Free energy of the repulsive lattice gas on the bilayer triangular lattice with two types of bond

The infinite bilayer triangular lattice has sites A and B in each cell (x,y). With a bare letter meaning cell 0, the bonds of type 1 are the translates of A–A(1,0), A–A(0,1), A–B, B–B(1,0) and B–B(0,1); those of type 2 are the translates of A–A(1,−1) and B–B(1,−1). Each site holds n = 0 or 1 particles. The Boltzmann weight has a factor (1/5)^(nᵢnⱼ) for each bond of type 1 and (1/8)^(nᵢnⱼ) for each bond of type 2. Z sums these weights on a box of N sites with free boundaries. Bound p = lim (ln Z)/N, which is −βf per site.

Bounds are rounded outwards (lower ones down, upper ones up). Gaps and percentages come from the printed numbers.

Give the states 0, 1 independent probabilities (6/7, 1/7) on every site. By Gibbs–Bogoliubov, p is at least any state's entropy plus its mean log weight, here 0.4101 + (5/98) ln(1/5) + (1/49) ln(1/8), so p ≥ 0.2855.

Order the sites by y, then x, then letter, and write the weight as a product of one factor W per site, which depends on that site and on a few earlier ones, its shield. Summing over the last site turns its W into a number R(shield), and so on backwards, so each site multiplies Z by between min R and max R. Moving a positive factor from some sites in one W to their translates in another leaves p unchanged, and can make R more even. Each site is numbered 0, and its shield 1, 2, … is the first k of its list, but always includes those before the semicolon, with which it interacts.
A: A(−1,0), A(1,−1), A(0,−1); B(−1,0), A(2,−1), B(1,−1), B(0,−1), B(2,−1), A(3,−1), A(−2,0), B(3,−1)
B: A, B(−1,0), B(1,−1), B(0,−1); B(2,−1), A(−1,0), A(2,−1), B(3,−1), B(−2,0), A(1,−1), A(3,−1)

With nothing moved, only the sites that interact with site 0 matter.
A: W = (1/5)^(n₀n₁ + n₀n₃) · (1/8)^(n₀n₂), so R(000) = 2, R(001) = R(100) = 1 + 1/5 = 6/5, R(010) = 1 + 1/8 = 9/8, R(011) = R(110) = 1 + 1/40 = 41/40, R(101) = 1 + 1/25 = 26/25, R(111) = 1 + 1/200 = 201/200.
B: W = (1/5)^(n₀n₁ + n₀n₂ + n₀n₄) · (1/8)^(n₀n₃), so R(0000) = 2 = 2.000, R(0001) = R(0100) = R(1000) = 1.200, R(0010) = 1.125, R(0011) = R(0110) = R(1010) = 1.025, R(0101) = R(1001) = R(1100) = 1.040, R(0111) = R(1011) = R(1110) = 1.005, R(1101) = 1.008, R(1111) = 1 + 0.001 = 1.001.
Hence, rounding outwards, 201/200 × 1.001 ≤ e^(2p) ≤ 2 × 2.000, and 0.002 ≤ p ≤ 0.694.

At k = 3, move factors from 1 of A to 0 of A; 2 of A to 0 of A; 3 of A to 0 of A; 2 of B to 0 of B; 3 of B to 0 of B and 4 of B to 0 of B.
A: W = (1/5)^(n₀n₁ + n₀n₃) · (1/8)^(n₀n₂) · (6/7)^(2n₀ − n₁ − n₃) · (5/6)^(n₀ − n₂), so R(000) = 1 + 30/49 = 79/49, R(001) = R(100) = 7/6 + 1/7 = 55/42, R(010) = 6/5 + 9/98 = 633/490, R(011) = R(110) = 7/5 + 3/140 = 199/140, R(101) = 49/36 + 1/30 = 251/180, R(111) = 49/30 + 1/200 = 983/600.
B: W = (1/5)^(n₀n₁ + n₀n₂ + n₀n₄) · (1/8)^(n₀n₃) · (6/7)^(2n₀ − n₂ − n₄) · (5/6)^(n₀ − n₃), so R(0000) = 1.612, R(0001) = R(0100) = 1.310, R(0010) = 1.292, R(0011) = R(0110) = 1.421, R(0101) = 1.394, R(0111) = 1.633 + 0.005 = 1.638, R(1000) = 1 + 0.122 = 1.122, R(1001) = R(1100) = 1.195, R(1010) = 1.218, R(1011) = R(1110) = 1.404, R(1101) = 1.368, R(1111) = 1.634.
Hence, rounding outwards, 633/490 × 1.122 ≤ e^(2p) ≤ 983/600 × 1.639, and 0.185 ≤ p ≤ 0.494.

Next, arbitrary moved factors are optimized for each side separately, the lower one by a local search. The upper bound is then the Markov entropy decomposition, which replaces the entropy per site by that of a site given its shield. Gaps are relative to Δ = p + 0.8326, the gain over uniformly random states, which is 1.18 at the midpoint of the best bounds.
k | shield states | p ≥ | p ≤ | gap/Δ | time
3 | 24 | 0.336 | 0.403 | 5.7% | 0.1 s
4 | 32 | 0.337 | 0.399 | 5.3% | 0.1 s
5 | 64 | 0.339 | 0.371 | 2.7% | 0.2 s
6 | 128 | 0.341 | 0.369 | 2.4% | 0.3 s
7 | 256 | 0.345 | 0.360 | 1.3% | 0.4 s
8 | 512 | 0.345 | 0.359 | 1.2% | 0.6 s
9 | 1,024 | 0.345 | 0.358 | 1.1% | 1 s
10 | 2,048 | 0.345 | 0.357 | 1.0% | 5 s
11 | 4,096 | 0.345 | 0.356 | 0.93% | 22 s

Adding A(2,−1) for A and B(2,−1) for B at k = 5 divides the gap by 1.9. The Bethe approximation, 0.3631, lies 0.60% of Δ above the best upper bound. At k = 8, the upper bound is 0.694 with nothing moved, 0.482 with one-site factors, 0.364 with pairs, 0.360 with triples and 0.359 with four-site factors, as with all factors.

The local distribution that attains the k = 11 upper bound has, uncertified, ⟨nᵢnⱼ⟩ = 0.011 on type 1, ⟨nᵢnⱼ⟩ = 0.008 on type 2 and ⟨nᵢ⟩ = 0.185, against 0.020, 0.020 and 0.143 in the product state. With an added weight w^(nᵢ) for each site, w = 4/5 gives p ≤ 0.317 and w = 5/4 gives p ≤ 0.399. As p is convex in ln w, with slope ⟨nᵢ⟩, chords to p ≥ 0.345 prove 0.12 ≤ ⟨nᵢ⟩ ≤ 0.25, averaged over sites.